Bottom of the lowest band, from local energies, in a tetragonal lattice with space group P4₁

A particle in the infinite continuum has H = −∇² + V, where

V = 0.8 C₁ − C₂
C₁ = sin x sin z − sin y cos z
C₂ = sin(x + y) sin z + sin(x − y) cos z

The coordinates are the phases bᵢ·r of the cell's reciprocal basis, so ∇² = ∂x² + ∂y² + 1.5∂z², with energies in units of ħ²b₁²/2m. Reciprocal vectors G = (h, j, l) have integer entries, and |G|² = h² + j² + 1.5l². Bound the least energy E₀, which is measured from V's mean.

Bounds and percentage ranges are rounded outwards (lower limits down, upper ones up). Percentages come from the printed numbers.

Term by term V ≥ −(0.8×2 + 1×2) = −3.6, and subdividing the cell proves V ≥ v = −2.13. To improve on E₀ ≥ −2.13, write H = (∇ + ∇S)†·(∇ + ∇S) + ε, with S real and periodic. Here ε = V + ∇²S − |∇S|² is the local energy of exp(−S). The first term is nonnegative and annihilates exp(−S), so min ε ≤ E₀ ≤ max ε (Barta).

Build S from C₁ and C₂. Each symmetrized wave C below has −∇²C = tC, so its coefficient in ∇Cᵢ·∇Cⱼ is that in CᵢCⱼ times (tᵢ + tⱼ − t)/2.

wave | t | size at most
C₁ | 2.5 | 2
C₂ | 3.5 | 2
C₃ = cos x + cos y | 1 | 2
C₄ = cos 2x + cos 2y | 4 | 2
C₅ = cos(2x + y) + cos(x − 2y) | 5 | 2
C₆ = cos x cos 2z − cos y cos 2z | 7 | 2
C₇ = cos x sin 2z − cos y sin 2z | 7 | 2
C₈ = cos 2x cos 2y | 8 | 1
C₉ = sin x sin y sin 2z | 8 | 1
C₁₀ = cos 2x cos 2z − cos 2y cos 2z | 10 | 2
C₁₁ = cos 2x sin 2z − cos 2y sin 2z | 10 | 2
C₁₂ = cos(2x + y) cos 2z − cos(x − 2y) cos 2z | 11 | 2
C₁₃ = cos(2x − y) sin 2z − cos(x + 2y) sin 2z | 11 | 2
C₁₄ = sin 2x sin 2y cos 2z | 14 | 1

C₁² = 1/2 − (1/4) C₄ − C₉ + (1/4) C₁₀, so |∇C₁|² = 5/4 − (1/8) C₄ + (3/2) C₉ − (5/8) C₁₀
C₁C₂ = (1/4) C₃ − (1/4) C₅ + (1/4) C₆ − (1/4) C₇ + (1/4) C₁₂ − (1/4) C₁₃, so ∇C₁·∇C₂ = (5/8) C₃ − (1/8) C₅ − (1/8) C₆ + (1/8) C₇ − (5/8) C₁₂ + (5/8) C₁₃
C₂² = 1/2 − (1/2) C₈ − (1/2) C₁₁ − (1/2) C₁₄, so |∇C₂|² = 7/4 + (1/4) C₈ + (3/4) C₁₁ + (7/4) C₁₄

For S = s₁C₁ + s₂C₂, ε has mean −1.25 s₁² − 1.75 s₂², and its terms include C₁ times 0.8 − 2.5 s₁ and C₂ times −1 − 3.5 s₂.

The coefficients 0.32 and −2/7 would make ∇²S cancel V. Tuned for a term-by-term estimate, S = 0.29 C₁ − 0.28 C₂ gives
ε = −0.242325 + 0.075 C₁ − 0.02 C₂ + 0.1015 C₃ + 0.0105125 C₄ − 0.0203 C₅ − 0.0203 C₆ + 0.0203 C₇ − 0.0196 C₈ − 0.12615 C₉ + 0.0525625 C₁₀ − 0.0588 C₁₁ − 0.1015 C₁₂ + 0.1015 C₁₃ − 0.1372 C₁₄.
The waves add up to at most 1.4475 in size, so E₀ ≥ −1.690.

Tuned for the true minimum, S = 0.24 C₁ − 0.22 C₂ gives
ε = −0.1567 + 0.2 C₁ − 0.23 C₂ + 0.066 C₃ + 0.0072 C₄ − 0.0132 C₅ − 0.0132 C₆ + 0.0132 C₇ − 0.0121 C₈ − 0.0864 C₉ + 0.036 C₁₀ − 0.0363 C₁₁ − 0.066 C₁₂ + 0.066 C₁₃ − 0.0847 C₁₄.
At (π, π/2, 3π/2), ε ≈ −0.605, and subdivision proves −0.623 ≤ ε ≤ 0.51 everywhere.

Since min ε is concave in S, it can be maximized numerically, and then proved by subdivision. The listed waves join S in order of their terms' sizes in the last ε above. The shortfall is measured from the upper end of −0.2741 ≤ E₀ ≤ −0.2740, which Ritz's method and a Schur complement give in 490 fully symmetric functions (the ground state is positive, so it has that symmetry).

waves in S | rounded coefficients of C₁, C₂ | E₀ ≥ | relative shortfall | time
C₁ and C₂ | 0.24, −0.22 | −0.619 | 126% | 81 ms
+ C₃, C₁₂ | 0.25, −0.23 | −0.564 | 106% | 0.2 s
+ C₉, C₁₃, C₁₄ | 0.28, −0.27 | −0.439 | 60% | 0.3 s
+ C₄, C₅, C₆, C₇, C₈, C₁₀, C₁₁ | 0.29, −0.27 | −0.358 | 31% | 4.9 s
+ 14 more from the previous row's ε | 0.31, −0.27 | −0.329 | 20% | 1.0 s

Second-order perturbation theory gives −0.8²×(1/2)/2.5 − 1²×(1/2)/3.5 ≈ −0.2709, which is provably too high, by 1.1% to 1.2% of |E₀|.

Scale V by λ, and compare the first row's bound and relative shortfall with those of the Schur complement on the 7 functions of least t, which lowers λV among the rest to a floor proved afresh for each λ. Barta's bounds use the unrounded coefficients.

λ | E₀ at most | floor of λV | rounded coefficients in S | Barta | Schur
0.25 | −0.0169517 | −0.531 | 0.077, −0.069 | −0.0507 (199%) | −0.0169560 (0.025%)
1 | −0.2740 | −2.13 | 0.24, −0.22 | −0.619 (126%) | −0.2797 (2.1%)
4 | −3.44 | −8.5 | 0.57, −0.57 | −4.66 (35%) | −5.32 (55%)
16 | −22.5 | −34 | 1.2, −1.3 | −25.3 (12%) | −35.2 (56%)

Barta's bound is the higher only at λ = 4 and 16.